The ground-state spin of Ni₁₇ as a ring of 17 with second-neighbour bonds

All 17 sites are Ni²⁺ (s = 1). H = Σ J Sᵢ·Sⱼ over 34 bonds (model values, cm⁻¹):
J = 20 on the path 1–2–…–17, 1–17
J = 8 on 1–3, 1–16, 2–4, 2–17, 3–5, 4–6, 5–7, 6–8, 7–9, 8–10, 9–11, 10–12, 11–13, 12–14, 13–15, 14–16, 15–17
Without diagonalizing, which total spin from 0 to 17 has the least energy E(S)? M is the total Sᶻ.

Bounds are rounded outwards (lower ones down, upper ones up). Differences and the percentage come from the printed bounds.

Lieb–Mattis fails on the loop 1–2–3–1, with its 3 antiferromagnetic bonds. A best collinear state turns 2, 4, 6, 8, 10, 12, 14, 16 down and frustrates 16 bonds, for an energy −476 + 2×140 = −196 and |M| = 1. A matrix-product state certifies E(0) ≤ −395.35. Any sector with a lower bound above that is out.

Split H − 32M into solvable pieces and their symmetry images, whose minima add up to a lower bound. S(A) sums the spins on the sites A, and a ⊗ b → c gives the sizes of two spins and of their sum. M′ is a piece's own M:
  4 S₁·S₂ − 4M′ is least at 1 ⊗ 1 → 0: 4×(−2) − 4×0 = −8 [17 images]
  4 S(1,2,3)² − 8M′ is least at spin 0: 4×0 − 8×0 = 0 [17 images]
Bonds in several pieces get their full J: 2×8 + 4 = 20 on 1–2 (and bonds equivalent by symmetry). The pieces' fields total 3×8 + 2×4 = 32 on every site. Subtract the squares' s(s+1) terms, 408. The sum is −17×8 − 408 = −544, so at M = S, E(S) ≥ −544 + 32S. That reaches −395.35 at S ≈ 4.65, and excludes S ≥ 5.

A moment bound minimizes ⟨H⟩ requiring only ⟨O†O⟩ ≥ 0 for spin polynomials O of a given degree (at degree 3, scalars and vectors on connected sites), and that S² acts as S(S+1) in the moments used. Optimality adds two facts about a sector's lowest state: ⟨[H, Sᵢ·Sⱼ×Sₖ]⟩ = 0, and ⟨[O, [H, O]]⟩ ≥ 0 for O = Σ c Sᵢ·Sⱼ. Certified bounds on E(S) (costs are for S = 0), with a dash where one wasn't run:
S | multiplets | degree 1 (8 moments, <0.1 s) ≥ | degree 2 (332, 0.4 s) ≥ | + optimality (332, 0.8 s) ≥ | + degree 3 (1457, 5 s) ≥ | trial ≤
0 | 625,992 | −484.23 | −398.17 | −397.64 | −395.67 | −395.35
1 | 1,730,787 | −479.26 | −393.01 | −392.29 | −388.53 | −378.91
2 | 2,448,816 | −469.32 | −381.34 | – | – | –
3 | 2,677,704 | −454.42 | −363.02 | – | – | –
4 | 2,469,624 | −434.54 | −339.07 | – | – | –
The spins not listed are already excluded.

Degree 1 removes none; degree 2 removes S = 1 to 4. E(0) is enclosed to 0.32 cm⁻¹ (0.081% of 395.35). So the ground state has S = 0, and not the collinear 1. The lowest level of another spin lies between −388.53 + 395.35 = 6.82 and −378.91 + 395.67 = 16.76 cm⁻¹ higher.

Uncertified, symmetrized ⟨Sᵢ·Sⱼ⟩ at S = 0 in the last relaxation (trial state in brackets), for one bond of each symmetry class: −1.30 (−1.30) on 1–2, 0.34 (0.34) on 1–3.